Bounds from concavity in the mass-imbalanced Hubbard model on a chain with triangles, four-rings and five sites per cell at n = 17/10

Spin-½ electrons move on an infinite one-dimensional lattice with sites A, B, C, D and E in each cell. Each cell's bonds, with the far end's cell offset in brackets, are of four types:
  α: A–B, D–E(1)
  β: A–C, C–D
  γ: A–D
  δ: C–A(1), D–C(1)
Coordination numbers are 4 for A, C and D, and 1 for B and E.

  H = Σ_bonds [−t↑ T↑_ij − t↓ T↓_ij] + Σ_sites U d_i,

with T↑_ij = c†_i↑ c_j↑ + h.c., T↓_ij = c†_i↓ c_j↓ + h.c., n_i = n_i↑ + n_i↓ and d_i = n_i↑ n_i↓. Here t↑ = 1, t↓ = 0.6 and U = 6. There are n = 17/10 electrons per site, or 17/2 per cell, with any magnetization, and e is the ground-state energy per site. What do energy bounds at other values of U prove about w = ⟨∂H/∂U⟩ per site, in any ground state at U = 6?

Bounds on e and w are rounded outwards (lower ones down, upper ones up). Gaps come from the printed numbers.

Here w = 0.4⟨d_i on A and D⟩ + 0.4⟨d_i on B and E⟩ + 0.2⟨d_i on C⟩, averaged over equivalent terms. The ground state at U = 6 is a trial state at any other U, so e(U) ≤ e(6) + (U − 6)w. A lower bound at a larger U therefore limits w from below, and one at a smaller U from above.

Lower bounds come from Anderson's argument. In a symmetry-averaged state equivalent terms have equal means, so one cell of H − μ Σ n_i has the same mean as any cluster operator h with the same total coefficient for each type of term. That mean is at least the lowest level of h over all particle numbers, or the sum of these if several clusters share h. The equivalent sites are A ~ D and B ~ E. The coefficients are optimized on the sites A0 B0 C0 D0 (I) and C0 D0 C1 E1 (II), and then on A0 C0 D0 A1 B1 C1 D1, there with T_ij and S_i·S_j allowed on further pairs (T_ij = Σ_σ (c†_iσ c_jσ + h.c.) and S_i the spin at i), in 5 s a point. Sites are named by position, so B1 is site B of cell 1. Upper bounds are from matrix-product states of bond dimension up to 56. The gap between the two is given relative to the energy that the upper bound gains over uncorrelated sites, filled at random so as to minimize just the on-site terms.

At U = 6, with sites numbered from 1 as listed, the coefficients on four sites, at μ = 7.91, round to
  h on I = −0.64 T↓_13 − 0.56 T↓_34 − 0.6 T↓_14 − 0.81 T↑_13 − 0.81 T↑_34 − T↑_14 + 4.13 d_1 + 4.14 d_4 + 6.96 d_2 + 1.22 d_3 − 5.13 n_1 − 5.14 n_4 − 6.95 n_2 − 1.87 n_3.
  h on II = −1.2 T↓_24 − 1.2 T↓_23 − 2 T↑_24 − 0.38 T↑_12 − 2 T↑_23 + 3.73 d_2 + 5.04 d_4 + 3.12 d_1 + 1.66 d_3 − 5.55 n_2 − 8.87 n_4 − 3.06 n_1 − 2.98 n_3.
With 0, 1, 2, … electrons the lowest levels are about 0.00, −6.95, −13.37, −18.27, −20.63, −21.745, −21.745, −21.740, −21.730 on I; 0.00, −9.93, −16.95, −20.97, −24.24, −27.26, −28.312, −28.316, −27.37 on II. The proved minima give e ≥ [−21.7446 − 28.3159 + 7.91 × 8.5]/5 ≥ 3.434. A separate certificate, not shown, has less rounded coefficients, and its own minima over all particle numbers give 3.437.

At U = 12, the coefficients on four sites, at μ = 13.91, round to
  h on I = −0.58 T↓_13 − 0.5 T↓_34 − 0.6 T↓_14 − 0.81 T↑_13 − 0.81 T↑_34 − T↑_14 + 8.14 d_1 + 8.14 d_4 + 12.96 d_2 + 3.99 d_3 − 9.13 n_1 − 9.14 n_4 − 12.95 n_2 − 4.64 n_3.
  h on II = −1.2 T↓_24 − 0.12 T↓_12 − 1.2 T↓_23 − 2 T↑_24 − 0.38 T↑_12 − 2 T↑_23 + 7.72 d_2 + 11.04 d_4 + 4.36 d_1 + 3.65 d_3 − 9.55 n_2 − 14.87 n_4 − 4.29 n_1 − 4.98 n_3.
The levels are about 0.00, −12.95, −23.31, −31.83, −36.50, −38.511, −38.508, −38.500, −38.490 on I; 0.00, −15.58, −26.05, −31.72, −36.00, −39.95, −41.553, −41.548, −40.61 on II. The proved minima give e ≥ [−38.5109 − 41.5530 + 13.91 × 8.5]/5 ≥ 7.634. A separate certificate with less rounded coefficients gives 7.637.

The table's other lower bounds, including all those on 7 sites, come from separate certificates that are not shown. Unless stated otherwise, what follows uses the better lower bound in each row.
U | lower bound, 4 sites | lower bound, 7 sites | upper bound | uncorrelated sites | gap
0 | −0.767 | −0.691 | – | – | –
1.5 | 0.287 | 0.384 | – | – | –
3 | 1.337 | 1.444 | 1.565 | 2.100 | 23%
4.5 | 2.387 | 2.497 | – | – | –
6 | 3.437 | 3.549 | 3.686 | 4.200 | 27%
9 | 5.537 | 5.650 | – | – | –
12 | 7.637 | 7.751 | 7.901 | 8.400 | 30%
18 | 11.837 | 11.951 | – | – | –
24 | 16.037 | 16.151 | – | – | –

The chords from U = 6 are:
  to 0: w ≤ (3.686 + 0.691)/6 ≤ 0.730
  to 1.5: w ≤ (3.686 − 0.384)/4.5 ≤ 0.734
  to 3: w ≤ (3.686 − 1.444)/3 ≤ 0.748
  to 4.5: w ≤ (3.686 − 2.497)/1.5 ≤ 0.793
  to 9: w ≥ (5.650 − 3.686)/3 ≥ 0.654
  to 12: w ≥ (7.751 − 3.686)/6 ≥ 0.677
  to 18: w ≥ (11.951 − 3.686)/12 ≥ 0.688
  to 24: w ≥ (16.151 − 3.686)/18 ≥ 0.692
So 0.692 ≤ w ≤ 0.730, from U = 24 and 0. The trial state has 0.704 (uncertified). With four sites the range is 0.686 to 0.743. The short chord to 9 is not the best, and over so small a step the gap 0.137 amounts to 0.046 in w.

At U = 3 the best chords go to 24 and 0: w ≥ (16.151 − 1.565)/21 ≥ 0.694 and w ≤ (1.565 + 0.691)/3 ≤ 0.752, against 0.711 in the trial state.
At U = 12 the best chords go to 24 and 1.5: w ≥ (16.151 − 7.901)/12 ≥ 0.687 and w ≤ (7.901 − 0.384)/10.5 ≤ 0.716, against 0.701 in the trial state.
These two ranges overlap, so they do not prove that w changes at all. Concavity also fills in the table: e(7.5) is at least the average of 3.549 and 5.650, so at least 4.599, and at most 3.686 + 1.5 × (0.730) ≤ 4.781.